Charge transfer with four strictly correlated electrons on 8 sites of a square lattice

A finite lattice model has four electrons, at most one per site. The sites are A (2,0), B (0,1), C (1,1), D (2,1), E (1,2), F (2,2), G (3,2), H (2,3):

      A
  B C D
    E F G
      H

The Coulomb pair energy 60/r is rounded to w = 60, 42, 30, 27, 21, 20, 19 at squared distances r² = 1, 2, 4, 5, 8, 9, 10. For 0 ≤ x ≤ 0.7 the mean occupations are ρ = A 1 − x, B 0.4, C 0.5, D 0.8 − x, E 0.3 + x, F 0.3 + x, G 0.4, H 0.3. A plan is a mixture of configurations (lists of occupied sites) with these means, and V(x) is the least mean repulsion of any plan.

The pair energies are
   B  C  D  E  F  G  H
A 27 42 60 27 30 27 20
B    60 30 42 27 19 21
C       60 60 42 27 27
D          42 60 42 30
E             60 30 42
F                60 60
G                   42

Lower bounds. For a potential u on the sites, let c be the least of repulsion minus summed u over the 70 configurations. Averaging over a plan gives V(x) ≥ c + Σ u_i ρ_i(x), a line of slope u_E + u_F − u_A − u_D. Each u below is optimal at the stated x, and a configuration that attains c is in brackets.
1. At x = 0, u = (31, 8, 59, 74, 31, 46, 17, 0) has c = 234 − 159 = 75 (ABDF) and Σuρ = 152.8 − 28x, so V ≥ 227.8 − 28x.
2. At x = 0.7, u = (0, 11, 52, 48, 70, 91, 25, 37) has c = 213 − 172 = 41 (ABEF) and Σuρ = 138.2 + 113x, so V ≥ 179.2 + 113x.
3. Lines 1 and 2 cross at x ≈ 0.34, where u = (23, 0, 48, 66, 45, 63, 12, 5) has c = 234 − 152 = 82 (ABDF) and Σuρ = 138.5 + 19x, so V ≥ 220.5 + 19x.
4. Lines 1 and 3 cross at x ≈ 0.16, where u = (23, 0, 56, 71, 38, 53, 9, 2) has c = 234 − 147 = 87 (ABDF) and Σuρ = 139.3 − 3x, so V ≥ 226.3 − 3x.
5. Lines 2 and 3 cross at x ≈ 0.44, where u = (3, 0, 48, 51, 63, 77, 21, 23) has c = 213 − 143 = 70 (ABEF) and Σuρ = 125.1 + 86x, so V ≥ 195.1 + 86x.
6. Lines 1 and 4 cross at x = 0.06, where u = (23, 0, 51, 66, 33, 48, 9, 2) has c = 234 − 137 = 97 (ABDF) and Σuρ = 129.8 − 8x, so V ≥ 226.8 − 8x.
7. Lines 3 and 4 cross at x ≈ 0.26, where u = (23, 0, 56, 71, 42, 57, 9, 2) has c = 234 − 151 = 83 (ABDF) and Σuρ = 141.7 + 5x, so V ≥ 224.7 + 5x.
8. Lines 3 and 5 cross at x ≈ 0.38, where u = (18, 0, 48, 66, 54, 77, 21, 14) has c = 213 − 149 = 64 (ABEF) and Σuρ = 146.7 + 47x, so V ≥ 210.7 + 47x.
9. Lines 2 and 5 cross at x ≈ 0.59, where u = (3, 0, 48, 51, 66, 80, 21, 26) has c = 213 − 149 = 64 (ABEF) and Σuρ = 127.8 + 92x, so V ≥ 191.8 + 92x.

Upper bounds. At both ends, and wherever the highest line changes, a plan attains it:
x = 0: 0.3 ABDF + 0.3 ACDH + 0.2 ACEG + 0.1 ABDG + 0.1 ADEG costs 0.3·234 + 0.3·239 + 0.2·213 + 0.1·205 + 0.1·228 = 227.8.
Lines 1 and 6, x = 1/20 = 0.05: 0.3 ABDF + 0.25 ACDH + 0.2 ACEG + 0.1 ADEG + 0.05 ABDH + 0.05 ACFG + 0.05 BDEG costs 0.3·234 + 0.25·239 + 0.2·213 + 0.1·228 + 0.05·188 + 0.05·228 + 0.05·205 = 226.4.
Lines 6 and 4, x = 0.5/5 = 0.1: 0.3 ABDF + 0.2 ACDH + 0.2 ACEG + 0.1 ACFH + 0.1 ADEG + 0.1 BDEG costs 0.3·234 + 0.2·239 + 0.2·213 + 0.1·221 + 0.1·228 + 0.1·205 = 226.
Lines 4 and 7, x = 1.6/8 = 0.2: 0.3 ABDF + 0.2 ACEG + 0.2 ACFH + 0.1 ADEH + 0.1 BDEG + 0.1 CDEG costs 0.3·234 + 0.2·213 + 0.2·221 + 0.1·221 + 0.1·205 + 0.1·261 = 225.7.
Lines 7 and 3, x = 4.2/14 = 0.3: 0.3 ACFH + 0.3 BDEG + 0.2 ACEF + 0.1 ABDF + 0.1 ADEG costs 0.3·221 + 0.3·205 + 0.2·261 + 0.1·234 + 0.1·228 = 226.2.
Lines 3 and 8, x = 9.8/28 = 0.35: 0.35 BDEG + 0.3 ACFH + 0.15 ACEF + 0.1 ADEF + 0.05 ABEF + 0.05 ACFG costs 0.35·205 + 0.3·221 + 0.15·261 + 0.1·279 + 0.05·213 + 0.05·228 = 227.15.
Lines 8 and 5, x = 15.6/39 = 0.4: 0.3 ACFH + 0.3 BDEG + 0.2 ACEF + 0.1 AEFG + 0.1 BDEF costs 0.3·221 + 0.3·205 + 0.2·261 + 0.1·234 + 0.1·261 = 229.5.
Lines 5 and 9, x = 3.3/6 = 0.55: 0.3 CEFG + 0.15 ABEF + 0.15 ACFH + 0.15 BDEH + 0.1 AEFG + 0.1 BDEF + 0.05 ACEF costs 0.3·279 + 0.15·213 + 0.15·221 + 0.15·207 + 0.1·234 + 0.1·261 + 0.05·261 = 242.4.
Lines 9 and 2, x = 12.6/21 = 0.6: 0.4 CEFG + 0.2 ABEF + 0.1 ACFH + 0.1 AEFH + 0.1 BDEF + 0.1 BDEH costs 0.4·279 + 0.2·213 + 0.1·221 + 0.1·239 + 0.1·261 + 0.1·207 = 247.
x = 0.7: 0.3 CEFG + 0.2 ABEF + 0.2 CEFH + 0.1 AEFH + 0.1 BDEF + 0.1 BEFG costs 0.3·279 + 0.2·213 + 0.2·291 + 0.1·239 + 0.1·261 + 0.1·238 = 258.3.
Mixing neighbouring plans attains it in between, so V is exact throughout. Its greatest sag below its end-to-end chord is 15.9, and relative to that the largest gap was 56% with 2 lines, 25% with 3 or 4, 5.1% with 5 to 7 and 1.5% with 8.

At a kink two potentials are optimal, so their difference stops a combination of counts n from fluctuating:
x | slope | in every optimal plan
0.05 | −28 → −8 | n(EFH) = 1
0.1 | −8 → −3 | n(CDEF) = 2
0.2 | −3 → 5 | n(EF) = 1
0.3 | 5 → 19 | 3n(F) − 3n(AB) − 8n(D) − 11n(C) = −11, and also n(CD) = 1
0.35 | 19 → 47 | 14n(F) + 9n(EGH) − 5n(A) = 18, and also n(ABCD) = 2
0.4 | 47 → 86 | 3n(EH) − 5n(AD) = −2
0.55 | 86 → 92 | n(EFH) = 2
0.6 | 92 → 113 | n(BFH) − n(AD) = 1
For any bias b between 47 and 86, V(x) − bx is least at x = 0.4.